Two fermions and an impurity in a one-dimensional trap

Two identical fermions A of mass 1 and an atom B of mass 6 move on a continuous line, each in a harmonic trap with ħ = ω = 1. Pairs repel by gδ(x − x′), with g(AB) = 2. E is the lowest level of even parity of the internal motion, without the centre of mass's ½.

Bounds are rounded outwards (lower ones down, upper ones up). Gaps come from the printed numbers.

In mass-scaled coordinates this is a plane oscillator, where a pair of reduced mass μ makes a δ line of strength γ = g√μ: 2√(6/7) = 1.8516 for AB. Each ordering fills a wedge of angle φ, with cos²φ = (1/2) × (6/7)/1² = 3/7 (49.107°) for AAB and cos²φ = (6/7) × (6/7)/6² = 1/49 (81.787°) for ABA. Free levels are 3, 5, 5, 7, 7, 7, 9, 9, …, and hard cores on all three pairs give 1 + 180°/49.107° in AAB, so 3 ≤ E ≤ 4.666.

In the free state with (1, 1) quanta along and across AA, √π V = 2 × 1.8516 × 36/49 ≈ 2.721, so first order estimates 3 + 2.721/√π = 4.535.

Weinstein weakens each line by letting it act on only n Hermite modes. With G their free resolvent, each negative eigenvalue of 1/γ + G(ε) is a level lifted above ε. Take ε = 3.3 and the mode exp(−x²/2), which leaves 2.8 for the motion across. On one line G = Γ(−1.15)/2Γ(−0.65) = −0.8232. Between lines √π G = Σⱼ C(2j, j) 4⁻ʲ cos²ʲφ/(2j + 1 − ε):
AB and the other AB: −1/2.3 − (1/98)/0.3 + (3/19208)/1.7 + 2.66×10⁻⁶/3.7 + 4.74×10⁻⁸/5.7 + …, so the whole series gives G = −0.2644.
On the normalized difference of the AB modes, 1/γ + G = 0.5401 − 0.8232 + 0.2644 ≈ −0.019. Of one free level under 3.3, none can stay, so E ≥ 3.3. At 3.35, 0.118 lifts zero of one, too few.

Rayleigh–Ritz with polynomials in each wedge's polar coordinates gives upper bounds. Gaps are relative to the shift from 3, about 0.930.
n | trial functions | lower | upper | gap | time
1 | hard cores | 3.30 | 4.67 | 147% | 20 ms
2 | 10 | 3.923 | 3.986 | 6.8% | 20 ms
4 | 36 | 3.929779 | 3.929864 | 0.0091% | 30 ms
8 | 78 | 3.9298541 | 3.9298576 | 0.00038% | 30 ms
16 | 170 | 3.92985732 | 3.92985755 | 2.5×10⁻⁵% | 50 ms
So 3.92985732 ≤ E ≤ 3.92985755.

The same methods enclose the other low levels of this symmetry.
level | free | bounds (lower at n = 8) | all cores hard
second | 5 | [5.083406, 5.083407] | 1 + 360°/81.787° ≈ 5.402 in ABA
third | 5 | [5.865004, 5.865022] | 3 + 180°/49.107° ≈ 6.665 in AAB
fourth | 7 | [7.072955, 7.072957] | 3 + 360°/81.787° ≈ 7.402 in ABA
fifth | 7 | [7.601256, 7.601258] | 1 + 360°/49.107° ≈ 8.331 in AAB
sixth | 7 | [7.818769, 7.818825] | 5 + 180°/49.107° ≈ 8.665 in AAB

Scaling all couplings:
g(AB) | lower at n = 16 | upper
0.2 | 3.1454613 | 3.1454614
1 | 3.5902807 | 3.5902808
4 | 4.2558802 | 4.2558807
20 | 4.5922818 | 4.5922823